Raising a lower bound one operator at a time: the π electrons of the radical [CH2]OBC with its C1–O bond stretched to 2.10 Å

The radical C₂H₆BO (SMILES [CH2]OBC, with its heavy atoms numbered from the left), with its C1–O bond stretched from 1.32 to 2.10 Å. We keep 3 electrons in 3 localized ROHF/6-31G orbitals of the doublet, and freeze the other 28. Filled in the mean field: 1 = p(O). Half filled: 2 = p(C1). Empty: 3 = p(B).

Let a_p and b_p remove an up and a down electron from orbital p, and E_pq = a_p†a_q + b_p†b_q. Then H = Σ h_pq E_pq + ½ Σ (pq|rs) (E_pq E_rs − δ_qr E_ps) is defined by these rounded integrals, with h_pq = h_qp and (pq|rs) = (qp|rs) = (rs|pq). Any others are set to zero. That can drop small repulsion integrals, apart from their mean field, which we add to h. With that and the rounding, this H is only a model of the active space. Energies are in millihartree.
h11 = −1395, h22 = −908, h33 = −641, h12 = 12, h13 = 160, h23 = −10
(11|11) = 678, (11|22) = 233, (11|33) = 397, (22|22) = 582, (22|33) = 171, (33|33) = 472
(12|12) = 5, (13|13) = 79
(11|12) = −35, (11|13) = −136, (11|23) = 9, (22|12) = 23, (22|13) = −25, (22|23) = 9, (33|12) = −19, (33|13) = 23, (33|23) = −7
(12|13) = 8, (13|23) = −8

E₀ is the lowest energy of this finite-basis H for N↑ = 2 up and N↓ = 1 down electrons. Write u_p = a_p†a_p and d_p = b_p†b_p for the occupations. ⟨H⟩ is linear in the moments, the expectation values of normal-ordered products, which make up the reduced density matrices (RDMs). As H is real, we can take the state to be real, so that a product and its adjoint have the same moment. Minimizing ⟨H⟩ over all values of the moments that meet a chosen set of necessary conditions is a semidefinite program, and gives a lower bound (the variational 2-RDM method, or bootstrap).

The N-representability conditions that we impose are:
- Sum rules: ⟨(N↑ − 2)X⟩ = ⟨(N↓ − 1)X⟩ = 0, where X is 1, a_p†a_q or b_p†b_q.
- Box bounds: a product of occupations has a moment between 0 and 1, and any other moment is within ±0.5.
- ⟨A†A⟩ ≥ 0 for each single operator A that is a product of one or two creators or annihilators.
- The square O†O has ⟨O†O⟩ ≥ 0 for every real combination O of the operators in a chosen basis, so that their moment matrix ⟨A†B⟩ is positive semidefinite. It has a block for each way of changing N↑ and N↓: a†a (with b†b and 1), a†b, b†a, aa, ba, bb, a†a†, a†b†, b†b†, a, b, a† and b†. Complete blocks give the P (pair), Q (hole pair) and G (particle–hole) conditions.

This H is small enough to diagonalize, so we do that first. To make a trial state, we take the main kets of the exact lowest state, and optimize and round their amplitudes. This trial state, which we don't normalize, gives an upper bound. In its kets, pq creates the singlet pair a_p†b_q† + a_q†b_p†, pp creates a_p†b_p†, and a lone p creates a_p†.
ψ = 200|11 2⟩ − 15|33 2⟩ + 5|13 2⟩ + 2|22 3⟩ − 2|33 1⟩
Its energy is U ≈ −2564.988, and its correlation energy, counted from its first ket, is 6.0. The orbitals hold 1.99, 1.00 and 0.01 electrons. By the gap we mean U minus the lower bound, and by a gain or loss a rise or fall of the lower bound. We also solve with complete blocks beforehand, and use that bound and E₀ to judge our progress and decide when to stop.

We start with the operators that act only within orbitals {1, 3}:
Block a†a: 1, u1, a1†a3, a3†a1, u3, d1, b1†b3, b3†b1, d3
Block a†b: a1†b1, a1†b3, a3†b1, a3†b3
Block b†a: b1†a1, b1†a3, b3†a1, b3†a3
Block aa: a3a1
Block ba: b1a1, b3a1, b1a3, b3a3
Block bb: b3b1
Block a†a†: a1†a3†
Block a†b†: a1†b1†, a1†b3†, a3†b1†, a3†b3†
Block b†b†: b1†b3†
Block a: a1, a3
Block b: b1, b3
Block a†: a1†, a3†
Block b†: b1†, b3†
The bound is then −2821.8.

At each step we look for single operators or small groups that would rule out the current minimizer, and shortlist them, mainly by cheap estimates that use ψ. We try each candidate by solving again, and keep the one that raises the bound most per operator. Those that we show or work through are picked afterwards: the winner, and a sample that favours large gains and violations. Choices are made before rounding, and ties or very near ties are broken arbitrarily. Gains, losses and computed bounds follow from the rounded gaps, so a very small gain or loss shows as zero. Moments, matrix entries, weights and other diagnostics are each rounded from unrounded values, so they can disagree in the last digits, or show as zero when small. Numbers are computed in floating point unless they are called proved. Proved bounds are rounded outwards, and the windows between them come from the printed numbers, as do percentages. By the minimizer we mean the optimal moments, taken near their analytic centre if they aren't unique.

The dual solution is a certificate: it writes ⟨H⟩ as the bound plus nonnegative terms, such as weighted squares. A term's slack is its value in ψ, so the slacks add up to the gap and show where the bound, or ψ, falls short. In a tight certificate, an operator's square can therefore have a large weight only if the operator nearly annihilates ψ. A certificate's split into squares isn't unique, so squares that we quote in different places can come from different splits. In tables, O combines the new operators, and perhaps some already in the basis, so that its square has a negative average at the minimizer.

Step 1. The gap is 256.8. We try 42 candidates, and show 8.
Terms with most slack, taking at most one from each block: 71(0.5 + ⟨d2a1†a2⟩) has 36; 58(0.5 − ⟨u1b1†b2⟩) has 29.
The off-diagonal moments that lower the minimizer's energy most, relative to ψ, are ⟨u1b1†b2⟩ = 0.5 (0.00 in ψ; coefficient −70 in ⟨H⟩, counting every term with this moment), ⟨d1a1†a2⟩ = 0.5 (0.00 in ψ; coefficient −70 in ⟨H⟩), ⟨d2a1†a2⟩ = −0.5 (0.00 in ψ; coefficient 46 in ⟨H⟩) and ⟨u2b1†b2⟩ = −0.5 (0.00 in ψ; coefficient 46 in ⟨H⟩).
add | O | ⟨O†O⟩ | in ψ | gain
a1†a2 | a1†a2 − u3 | −1.0 | 0.01 | 91.8
a2†a1 | a2†a1 − u3 | −1.0 | 0.01 | 91.9
a2†b3 | a1†b1 − a2†b3 | −1.0 | <0.01 | 49.9
a3†b2 | a3†b2 + a3†b3 | −1.5 | <0.01 | 39.1
b1†a2 | b1†a2 + b3†a3 | −1.0 | 0.01 | 14.8
b2a1 | b2a1 + b1a3 | −1.0 | <0.01 | 46.7
a1†b2† | a1†b2† + a3†b1† | −1.0 | 0.01 | 48.3
a1†b2†, a2†b1†, a2†b2† | a2†b2† + 0.9 a1†b2† + 0.8 a2†b1† | −3.7 | <0.01 | 183.7
We keep a2†a1, which moves an electron from p(O) to p(C1). The new certificate has a2†a1 in the square of a2†a1 + 0.33 a1†a3 + 0.023 b3†b1 + 0.23 + …, with weight 343, and its cross terms with a2†a1 supply all of the coefficient 16 of ⟨a1†b3†b1a2⟩ in ⟨H⟩.

Step 2. The gap is 164.9. We try 36 candidates, and show 12.
Slack in each block or other part of the certificate, leaving out any that rounds to zero: box bounds 165.
(a) The minimizer has ⟨a1†b1†b2a2⟩ = −0.5 (0.00 in ψ; coefficient 10 in ⟨H⟩), ⟨u1⟩ = 0.99, ⟨d2⟩ = 0.00, ⟨u1u2⟩ = 0.99 and ⟨d1d2⟩ = 0. For O = a2†a1 + b1†b2,
⟨O†O⟩ = [⟨u1⟩ − ⟨u1u2⟩] + [⟨d2⟩ − ⟨d1d2⟩] + 2⟨a1†b1†b2a2⟩ = 0.00 + 0.00 − 1.00 = −1.00, against less than 0.01 in ψ.
Adding b1†b2 would constrain ⟨u1b1†b2⟩, ⟨u3b1†b2⟩, ⟨a1†b2†b1a3⟩, ⟨a1†b1†b2a3⟩ and ⟨a1†b1†b2a2⟩, whose box-bound terms have slack 29 + 13 + 8 + 8 + 5 = 63. It gains 95.8.
(b) The minimizer has ⟨u3b1†b2⟩ = 0.5 (0.00 in ψ; coefficient −38 in ⟨H⟩), ⟨a1†b2†b1a2⟩ = −0.5 (0.00 in ψ; coefficient 10 in ⟨H⟩), ⟨u3⟩ = 0.01, ⟨d1⟩ = 0.99 and ⟨u3a1†a2⟩ = 0.00. For O = a2†a1 − u3 + 0.7 b2†b1,
⟨O†O⟩ = [⟨u1⟩ − ⟨u1u2⟩] + ⟨u3⟩ + 0.49[⟨d1⟩ − ⟨d1d2⟩] − 2⟨u3a1†a2⟩ + 1.4⟨a1†b2†b1a2⟩ − 1.4⟨u3b1†b2⟩ = 0.00 + 0.01 + 0.49 + 0.00 − 0.70 − 0.70 = −0.90, against 0.49 in ψ.
Adding b2†b1 would constrain ⟨u1b1†b2⟩, ⟨u3b1†b2⟩, ⟨a1†b2†b1a3⟩, ⟨a1†b1†b2a3⟩ and ⟨a1†b2†b1a2⟩, whose box-bound terms have slack 29 + 13 + 8 + 8 + 5 = 63. It gains 80.6.
Gains from other candidates: b2†b3 → 35.8; a1†b2 → 48.9; a3†b2 → 39.1; b2†a1 → 40.8; b3†a2 → 21.0; b2a1 → 46.4; a1†b2† → 48.4; a1†b2†, a2†b1† and a2†b2† → 107.8; a2†b2† → 5.0; b2† → 8.2.
We keep b1†b2, which moves an electron from p(C1) to p(O). Since b1†b2 puts an electron into the nearly full p(O), it nearly annihilates ψ, and its square averages to only 0.0001 there. The new certificate has b1†b2 in the square of b1†b2 − 0.22 u1 + 0.03 a1†a3 + 0.38 + …, with weight 266, and its cross terms with b1†b2 supply all of the coefficient 16 of ⟨a1†b2†b1a3⟩ in ⟨H⟩.

Step 3. The gap is 69.1. We try 27 candidates, and show 10.
Terms with most slack: 32(0.5 − ⟨d3a2†a3⟩) has 16; 32(0.5 − ⟨u3b2†b3⟩) has 16; 16(0.5 − ⟨a1†b3†b2a3⟩) has 8.
(a) The minimizer has ⟨a2†b3†b1a3⟩ = 0.5 (0.00 in ψ; coefficient −16 in ⟨H⟩), ⟨u2⟩ = 1.00, ⟨u3⟩ = 0.01, ⟨d1⟩ = 0.99, ⟨d3⟩ = 0.01, ⟨u2d3⟩ = 0.01 and ⟨u3d1⟩ = 0.00. For O = a2†b3† − a3†b1†,
⟨O†O⟩ = [1 − ⟨u2⟩ − ⟨d3⟩ + ⟨u2d3⟩] + [1 − ⟨u3⟩ − ⟨d1⟩ + ⟨u3d1⟩] − 2⟨a2†b3†b1a3⟩ = 0.00 + 0.00 − 1.00 = −1.00, against less than 0.01 in ψ.
Adding a2†b3† would constrain ⟨d3a2†a3⟩ and ⟨a2†b3†b1a3⟩, whose box-bound terms have slack 16 + 8 = 24. It gains 23.6.
(b) The minimizer has ⟨u2u3⟩ = 0.01 and ⟨d1d3⟩ = 0. For O = a2†a3 − b1†b3,
⟨O†O⟩ = [⟨u3⟩ − ⟨u2u3⟩] + [⟨d3⟩ − ⟨d1d3⟩] − 2⟨a2†b3†b1a3⟩ = 0.00 + 0.01 − 1.00 = −0.99, against 0.01 in ψ.
Adding a2†a3 would constrain ⟨d3a2†a3⟩, ⟨a2†b3†b1a3⟩ and ⟨a2†b1†b3a3⟩, whose box-bound terms have slack 16 + 8 + 8 = 32. It gains 31.3.
(c) The minimizer has ⟨a1†b2†b3a3⟩ = 0.5 (0.00 in ψ; coefficient −16 in ⟨H⟩), ⟨d2⟩ = 0.00, ⟨u1u3⟩ = 0.00 and ⟨d2d3⟩ = 0. For O = a1†a3 − b3†b2,
⟨O†O⟩ = [⟨u3⟩ − ⟨u1u3⟩] + [⟨d2⟩ − ⟨d2d3⟩] − 2⟨a1†b2†b3a3⟩ = 0.01 + 0.00 − 1.00 = −0.99, against 0.01 in ψ.
Adding b3†b2 would constrain ⟨u3b2†b3⟩, ⟨a1†b3†b2a3⟩ and ⟨a1†b2†b3a3⟩, whose box-bound terms have slack 16 + 8 + 8 = 32. It gains 31.9.
Gains from other candidates: b2†b3 → 31.8; a3†b2 → 23.9; b1†a2 → 7.9; b2†a1 → 7.6; b2a3 → 23.9; a1†b2† → 8.0; a2†b1† → 7.4.
We keep b3†b2, which moves an electron from p(C1) to p(B). The new certificate has b3†b2 in the square of b3†b2 − 0.83 b1†b3 − 0.46 d3 − 0.07 a3†a1 + …, with weight 120, and its cross terms with b3†b2 supply all of the coefficient −16 of ⟨a1†b3†b2a3⟩ in ⟨H⟩.

Step 4. The gap is 37.2. We try 22 candidates, and show 9.
Terms with most slack: 32(0.5 − ⟨d3a2†a3⟩) has 16; 16(0.5 − ⟨a2†b3†b1a3⟩) has 8; 16(0.5 − ⟨a2†b1†b3a3⟩) has 8.
(a) The minimizer has ⟨a2†b3†b1a3⟩ = 0.5 (0.00 in ψ; coefficient −16 in ⟨H⟩), ⟨u3⟩ = 0.01, ⟨d3⟩ = 0.01, ⟨u2u3⟩ = 0.01 and ⟨d1d3⟩ = 0. For O = a2†a3 − b1†b3,
⟨O†O⟩ = [⟨u3⟩ − ⟨u2u3⟩] + [⟨d3⟩ − ⟨d1d3⟩] − 2⟨a2†b3†b1a3⟩ = 0.00 + 0.01 − 1.00 = −0.99, against 0.01 in ψ.
Adding a2†a3 would constrain ⟨d3a2†a3⟩, ⟨a2†b3†b1a3⟩ and ⟨a2†b1†b3a3⟩, whose box-bound terms have slack 16.0 + 8.0 + 7.8 = 31.8. It gains 31.3.
(b) The minimizer has ⟨d3a2†a3⟩ = 0.5 (0.00 in ψ; coefficient −14 in ⟨H⟩), ⟨u2⟩ = 1.00, ⟨u2d3⟩ = 0.01, ⟨u3d3⟩ = 0.01 and ⟨a2†a3⟩ = −0.02. For O = b3†a3 + 0.4 b3†a2,
⟨O†O⟩ = [⟨u3⟩ − ⟨u3d3⟩] + 0.16[⟨u2⟩ − ⟨u2d3⟩] + 0.8[⟨a2†a3⟩ − ⟨d3a2†a3⟩] = 0.00 + 0.16 − 0.42 = −0.26, against 0.16 in ψ.
Adding b3†a2 would constrain ⟨d3a2†a3⟩ and ⟨a2†b1†b3a3⟩, whose box-bound terms have slack 16.0 + 7.8 = 23.8. It gains 19.6.
(c) The minimizer has ⟨u3d1⟩ = 0.00. For O = b3a2 − b1a3,
⟨O†O⟩ = ⟨u2d3⟩ + ⟨u3d1⟩ − 2⟨a2†b3†b1a3⟩ = 0.01 + 0.00 − 1.00 = −0.99, against 0.01 in ψ.
Adding b3a2 would constrain ⟨d3a2†a3⟩ and ⟨a2†b3†b1a3⟩, whose box-bound terms have slack 16.0 + 8.0 = 24.0. It gains 24.0.
Gains from other candidates: a3†a2 → 23.7; b2†b1 → 5.1; a2†b1 → 8.0; a2†b3 → 23.9; b1a2 → 7.9; a2†b3† → 23.3.
We keep a2†a3, which moves an electron from p(B) to p(C1). Since a2†a3 takes an electron from the nearly empty p(B), it nearly annihilates ψ, and its square averages to only 0.0001 there. The new certificate has a2†a3 in the square of a2†a3 − 0.52 a1†a3 − 0.09 b1†b3 + 0.46 + …, with weight 89, and its cross terms with a2†a3 supply all of the coefficient −16 of ⟨a2†b3†b1a3⟩ in ⟨H⟩.

Step 5. The gap is 5.88. We try 18 candidates, and show 6.
Terms with most slack: 10(0.5 + ⟨a1†b2†b1a2⟩) has 5.0.
(a) The minimizer has ⟨a1†b2†b1a2⟩ = −0.5 (0.00 in ψ; coefficient 10 in ⟨H⟩), ⟨u2⟩ = 1.00, ⟨d2⟩ = 0.00, ⟨u1u2⟩ = 0.99 and ⟨d1d2⟩ = 0. For O = a1†a2 + b1†b2,
⟨O†O⟩ = [⟨u2⟩ − ⟨u1u2⟩] + [⟨d2⟩ − ⟨d1d2⟩] + 2⟨a1†b2†b1a2⟩ = 0.01 + 0.00 − 1.00 = −0.99, against 0.01 in ψ.
Adding a1†a2 would constrain ⟨a1†b2†b1a2⟩, whose box-bound term has slack 5.0. It gains 5.55.
(b) The minimizer has ⟨d1⟩ = 0.99, ⟨u1d1⟩ = 0.99 and ⟨u2d2⟩ = 0. For O = a1†b1 − a2†b2,
⟨O†O⟩ = [⟨d1⟩ − ⟨u1d1⟩] + [⟨d2⟩ − ⟨u2d2⟩] + 2⟨a1†b2†b1a2⟩ = 0.00 + 0.00 − 1.00 = −1.00, against less than 0.01 in ψ.
Adding a2†b2 would constrain ⟨a1†b2†b1a2⟩, whose box-bound term has slack 5.0. It gains 4.98.
Gains from other candidates: b2†b1 → 5.46; b2†a2 → 4.32; b2a1 and b1a2 → 5.36; a1†b2† and a2†b1† → 5.52.
We keep a1†a2, which moves an electron from p(C1) to p(O).

If a square averages to −v at the minimizer, forcing it up to zero should raise the bound by about kv²/2, where k is its stiffness. A new operator often gains more than that, since it allows other squares too. One extra solve gives the stiffness of every square: 1/k = gᵀ(∇²Φ)⁻¹g, where g is the gradient of that average with respect to the independent moments, and Φ = −μ Σ log det is the interior-point solver's barrier, summed over the blocks and scalar inequalities, at the central path's point with μ = gap/200. These estimates can be a poor guide, so we leave them out at steps where box bounds account for much of the gap, and out of a step's table, or its set of worked examples, if that has an estimate far above the gap.

Step 6. The gap is 0.328. We try 22 candidates, and show 9.
Slack by part: a†a 0.290, a†b 0.002, ba 0.022, a†b† 0.014.
Terms with most slack: the square of b1†b2 − 0.58 b3†b2 + 0.54 b1†b3 + 0.44 d3 + … with weight 121 has 0.14.
(a) The minimizer has ⟨a1†b1†b2a3⟩ = −0.038 (−0.010 in ψ; coefficient 16 in ⟨H⟩) and ⟨u1d2⟩ = 0.0014 (0.0000 in ψ). For A = a1†b2 and B = a3†b1,
⟨A†A⟩ = ⟨d2⟩ − ⟨u1d2⟩ = 0.0001
⟨A†B⟩ = −⟨a1†b1†b2a3⟩ = 0.038, ⟨B†B⟩ = ⟨d1⟩ − ⟨u3d1⟩ = 0.99
So O = A − 0.04B has ⟨O†O⟩ = −0.0014, against 0.00089 in ψ.
Adding a1†b2 would give the enlarged matrix the lowest eigenvalue −0.0015, whose eigenvector's square has stiffness 42000, which suggests a gain of 0.047. It gains 0.235.
(b) The minimizer has ⟨a2†b1†b3a3⟩ = 0.022 (0.010 in ψ; coefficient −16 in ⟨H⟩), ⟨u3d3⟩ = 0.00534 (0.00568 in ψ), ⟨u1d1⟩ = 0.99, ⟨u2d1⟩ = 0.99, ⟨d1a1†a2⟩ = 0.00 and ⟨a1†b1†b3a3⟩ = −0.0725. For O = b3a3 + 0.07 b1a1 − 0.02 b1a2,
⟨O†O⟩ = ⟨u3d3⟩ + 0.0049⟨u1d1⟩ + 0.0004⟨u2d1⟩ + 0.14⟨a1†b1†b3a3⟩ − 0.04⟨a2†b1†b3a3⟩ − 0.0028⟨d1a1†a2⟩ = 0.00534 + 0.00485 + 0.00040 − 0.01015 − 0.00088 + 0.00000 = −0.00044, against 0.00012 in ψ.
Adding b1a2 would give eigenvalue −0.00051 and stiffness 300000, so we expect 0.039. It gains 0.123.
(c) The minimizer has ⟨a1†b1†b2a3⟩ = −0.038 (−0.010 in ψ; coefficient 16 in ⟨H⟩). For A = a1†b1†, B = a3†b3† and C = a3†b2†,
⟨A†A⟩ = 1 − ⟨u1⟩ − ⟨d1⟩ + ⟨u1d1⟩ = 0.0054
⟨A†B⟩ = ⟨a1†b1†b3a3⟩ = −0.073, ⟨B†B⟩ = 1 − ⟨u3⟩ − ⟨d3⟩ + ⟨u3d3⟩ = 0.99
⟨A†C⟩ = ⟨a1†b1†b2a3⟩ = −0.038, ⟨B†C⟩ = −⟨b2†b3⟩ + ⟨u3b2†b3⟩ = 0.00, ⟨C†C⟩ = 1 − ⟨u3⟩ − ⟨d2⟩ + ⟨u3d2⟩ = 0.99
So O = A + 0.07B + 0.04C has ⟨O†O⟩ = −0.0014, against 0.00092 in ψ.
Adding a3†b2† would give eigenvalue −0.0014 and stiffness 110000, so we expect 0.11. It gains 0.244.
Gains from other candidates: b2†b3 → 0.200; a2†b3 → 0.130; b2†a1 and b3†a2 → 0.095; b1a2, b2a2 and b3a2 → 0.152; b2a2 → 0.006; b2a2 and b3a2 → 0.073.
We keep a3†b2†, which puts a pair into p(C1) and p(B). The new certificate has a3†b2† in the square of a1†b1† − 0.15 a3†b1† − 0.12 a1†b3† + 0.013 a3†b2† + …, with weight 624, and its cross terms with a3†b2† supply 16 of the coefficient 16 of ⟨a1†b1†b2a3⟩ in ⟨H⟩.

With 6 operators added, the bound is −2565.072 and the gap is 0.084. We stop here, because little is left to gain in this way.

To judge what completing one block would gain, we can add up kv²/2 over the negative eigenvectors that it would have at the last minimizer:
block | lowest eigenvalue | Σ kv²/2 | gain
a†a | −0.00074 | <0.001 | 0.066
a†b | −0.0019 | <0.001 | 0.072
b†a | 0 | 0 | 0.000
aa | 0.0001 | 0 | 0.000
ba | −0.0018 | 0.007 | 0.066
bb | 0 | 0 | 0.000
a†a† | 0 | 0 | 0.000
a†b† | −0.00050 | <0.001 | 0.046
b†b† | 0.0002 | 0 | 0.000
Completing every block, which gives all of P, Q and G, would leave a gap of 0.012. Adding the T1 and T2 conditions as well, ⟨O†O + OO†⟩ ≥ 0 for every cubic O, would leave 0.012.

Call an orbital full if it holds over 1.5 electrons in ψ, empty if under 0.5, and otherwise half-full. This is what the bound loses when a whole class of operators is taken out of the basis, leaving aside the constant and any linear operators:
takes electrons from | puts them into | operators | loss
full | full | 4 | 116.1
half-full | full | 2 | 77.7
empty | full | 4 | 25.32
full | half-full | 1 | 5.21
empty | half-full | 1 | 31.8
full | empty | 4 | 8.11
empty | empty | 4 | 89.4
half-full | empty | 1 | 24.23
empty, full | – | 4 | 0.004
full, full | – | 1 | 0.001
empty, empty | – | 1 | 0.004
– | empty, full | 4 | 0.032
– | full, full | 1 | 0.253
– | empty, half-full | 1 | 0.244
– | empty, empty | 1 | 0.222

For a proof in whole numbers, we take the conditions that we chose, and leave out operators or split blocks wherever that loses little. We then search for whole numbers near their sum-of-squares certificate for 100⟨H⟩, by lattice reduction and simulated annealing. Each Gram matrix Z below is given by its lower triangle. It is positive semidefinite, since in Gaussian elimination every pivot is positive, and so Σ Z_AB ⟨A†B⟩ ≥ 0.

1: 100086
u1: −77527 64281
u3: −52053 37819 28631
d3: −49434 39874 24728 25227
b1†b3: 2745 −3994 −291 −452 19953
a2†a3: 2707 −2481 −1501 −1600 −800 12734
d1: −22636 13329 14255 9557 681 0 9321
a1†a3: 0 1071 −454 713 1970 −8501 −1280 6408
b3†b2: 1629 0 −1652 −1172 −9998 0 −1348 −800 5512
a2†a1: −355 4018 −2090 1745 728 −329 −3713 1233 0 4023
b1†b2: 7662 −5800 −4079 −3651 395 0 −1897 800 −457 500 2275
a1†a2: 11638 −9566 −5728 −5945 834 359 −2087 −258 0 −568 500 1518
a3†a1: −378 337 171 324 1389 −84 0 197 −706 226 16 −35 108
b3†b1: 628 −547 −271 −311 230 −800 −101 569 −86 −34 107 72 11 61
Pivots: 100086, 4228, 79, 192, 5380, 10347, 0.35, 36, 130, 118, 187, 0.75, 0.02, 0.01

a1†b3: 23290
a1†b1: −754 8943
a3†b3: −4241 −4705 3952
a3†b1: −1607 413 80 126
Pivots: 23290, 8919, 551, 0.005

b1a3: 7036
b3a3: 6060 5626
b1a1: 251 245 11
Pivots: 7036, 407, 0.004

a1†b1†: 61687
a3†b1†: −9658 2246
a1†b3†: −7313 1214 1036
a3†b3†: 4090 −618 −478 272
a3†b2†: 784 −121 −94 52 10
Pivots: 61687, 734, 163, 0.003, 0.02

Single squares, with |O|² = O†O: 19799|a3†b2|²
Sum rules: (N↑ − 2)(−23183 − 19437 u1 − 3566 a1†a2 − 5658 a1†a3 + 47778 u2 + 5098 a2†a3 − 17944 u3 + 1998 d1 + 4600 b1†b2 − 5000 b1†b3 + 36813 d2 + 1800 b2†b3 − 4202 d3) + (N↓ − 1)(−44750 − 13611 u1 + 4600 a1†a2 − 5000 a1†a3 + 21302 u2 + 1800 a2†a3 − 25656 d1 + 4930 b1†b2 − 5914 b1†b3 − 36036 d2 + 3686 b2†b3 − 28578 d3)
Subtract the averages of all these from 100⟨H⟩. For example, these coefficients of 100⟨H⟩ split as follows:
⟨a1†a3⟩: 32000 = 1070 (a†a) + 20272 (a†b†) + 10658 (sum rules)
⟨b1†b3⟩: 32000 = 7486 (a†a) − 1348 (a†b) + 15862 (a†b†) + 10000 (sum rules)
⟨u1b1†b3⟩: −27200 = −9082 (a†a) + 1508 (a†b) − 14626 (a†b†) − 5000 (sum rules)
⟨u2a1†a3⟩: −5000 = 658 (a†a) − 5658 (sum rules)
⟨d1a1†a3⟩: −27200 = −2560 (a†a) − 826 (a†b) + 502 (ba) − 19316 (a†b†) − 5000 (sum rules)
⟨a1†b1†b2a3⟩: 1600 = 32 (a†a) + 1568 (a†b†)
⟨a1†b1†b3a3⟩: 15800 = 3916 (a†a) + 3214 (a†b) + 490 (ba) + 8180 (a†b†)
⟨u2b1†b3⟩: −5000 = −5000 (sum rules)
The remainder is −256453 − 55⟨u2⟩ + 59⟨u1u3⟩ + 98⟨u1d2⟩ + 19⟨u1d3⟩ + 85⟨u2d2⟩ + 36⟨u3d1⟩ + 76⟨u3d2⟩ + 86767⟨d1d2⟩ + 86934⟨d1d3⟩ + 87226⟨d2d3⟩, which by the box bounds is at least −256508.
So E₀ ≥ −256508/100. The computed bound was −2565.072, so this shorter proof gives up 0.008.

With the trial state, we have proved −2565.080 ≤ E₀ ≤ −2564.988, a window of 0.092, or 1.5% of ψ's correlation energy. Our earlier diagonalization gave E₀ ≈ −2565.000, so the lower bound is off by 0.080 and the upper by 0.012.